Lower bounds from spin-reflection positivity for an 11-site piece of the square lattice in the Hubbard model

The sites, with one orbital each, lie on a square grid:

 1   2
 3   4   5
     6   7   8   9
    10  11

The 13 nearest-neighbour bonds are 1–2, 3–4–5, 6–7–8–9, 10–11, 1–3, 2–4, 4–6, 5–7, 6–10 and 7–11. The Hamiltonian is H = −t Σ hᵢⱼ + U Σ nᵢ↑nᵢ↓, where hᵢⱼ = Σσ (c†ᵢσ cⱼσ + h.c.) hops along a bond. Here t = 1 and U = 6, so energies are in units of t.

E(M) is the lowest energy of this finite lattice model with 11 electrons and Sᶻ = M, that is, with total spin at least M. We certify these energies and the spin gap.

Bounds are rounded outwards (lower ones down, upper ones up), unless marked ≈. Differences and percentages come from the printed numbers, and errors marked < are rounded up.

Sites 2, 3, 5, 6, 8 and 11 form one sublattice, against five in the other, and we start from half the difference, M = 1/2. Exchange particles and holes for the down spins, with a sign on one sublattice. A state becomes a 462×462 matrix W, indexed by the occupations a of six up electrons and b of six down holes. H acts as L(W) = TW + WT + D∘W, where T is the spinless hopping, ∘ multiplies entries, and D(a, b) = 36 − 6a·b. The cross term is minus a Gram matrix.

Replacing a Hermitian W by |W| can't raise that term and changes no other, so some lowest state has W₀ ⪰ 0 (Lieb). If W ≻ 0 and L(W) ⪰ eW, then E(1/2) tr(W₀W) = tr(W₀L(W)) ≥ e tr(W₀W). This matrix form of Barta's bound needs only 462×462 factorizations for 213,444 amplitudes. The one-electron levels are ±2.703, ±1.917, ±1.152, ±0.774, ±0.306 and 0. W = 1 has L(W) = 2T, so the lowest six give e ≈ 2×(−6.852) = −13.704. The best determinant found gives −4.04463 and a converged Lanczos vector −4.93472. Errors below are measured from the latter, as shares of the correlation energy between the two, 0.89009.

The matrix exp(−βT) is a projected spin-density-wave state, and multiplying its entries by exp(−gD), a Gutzwiller factor, keeps it positive. With tr W² = 1 and δ = 10⁻⁷ added to the diagonal, the largest e and the Rayleigh quotient bracket E(1/2) (a dash is below −100):

β | g = 0 | g = 0.05 | g = 0.1 | g = 0.2 | g = 0.3
0.15 | [−8.8, −3.1] | [−9.9, −2.5] | [−10.7, −2.0] | [−12.0, −1.1] | [−12.7, −0.6]
0.3 | [−8.2, −4.26] | [−7.2, −3.95] | [−8.5, −3.3] | [−10.5, −2.1] | [−11.8, −1.2]
0.4 | [−22, −4.21] | [−6.3, −4.34] | [−7.3, −3.95] | [−9.6, −2.6] | [−11.3, −1.6]
0.7 | [–, −2.8] | [−21, −4.20] | [−6.4, −4.60] | [−7.9, −3.7] | [−10.0, −2.4]
1.5 | [–, 0.2] | [−48, −2.4] | [−17, −4.03] | [−8.0, −4.39] | [−9.2, −3.1]
3 | [–, 1.6] | [−63, −1.2] | [−27, −3.1] | [−13.2, −4.22] | [−11.2, −3.2]

The best lower bound here, at β = 0.4 and g = 0.05, errs by 153%, and the best upper bound, at β = 0.7 and g = 0.1, by 38%. Lanczos vectors grown from W = 1 needn't be positive, so δ is tuned for their lower bounds.

steps | least eigenvalue of W | δ | E(1/2) ≥ | error | E(1/2) ≤ | error
4 | −0.007 | 0.03 | −6.79 | 208% | −4.340 | 67%
8 | −0.007 | 0.03 | −7.10 | 243% | −4.760 | 20%
12 | −0.007 | 0.1 | −9.33 | 494% | −4.883 | 5.8%
16 | −0.005 | 0.03 | −9.46 | 508% | −4.917 | 2.0%
24 | −3×10⁻⁴ | 0.003 | −6.92 | 223% | −4.9333 | 0.16%
32 | −5×10⁻⁶ | 3×10⁻⁴ | −6.35 | 159% | −4.93468 | 0.0045%
48 | 2×10⁻⁵ | 10⁻⁵ | −4.985 | 5.6% | −4.93472 | <0.002%

After 133 Lanczos steps, W's eigenvalues begin 0.560, 0.287, 0.253, 0.243 and 0.203. With δ = 10⁻⁹ it proves −4.93474 ≤ E(1/2) ≤ −4.93472, in 1.9 s. Other sectors go the same way.

M | size of W | free electrons | E(M) ≥ | E(M) ≤ | E(M) − E(M − 1)
1/2 | 462 | −13.704 | −4.9348 | −4.9347 | –
3/2 | 330 | −13.092 | −4.6141 | −4.6140 | [0.3206, 0.3208]
5/2 | 165 | −11.544 | −4.0257 | −4.0256 | [0.5883, 0.5885]
7/2 | 55 | −9.240 | −3.2757 | −3.2756 | [0.7499, 0.7501]
9/2 | 11 | −5.406 | −1.9051 | −1.9050 | [1.3705, 1.3707]
11/2 | 1 | 0.000 | 0.0000 | 0.0000 | [1.9050, 1.9051]

So the ground state is a doublet, and the lowest state of higher spin is 0.3206 to 0.3208 above it, against 0.612 for free electrons.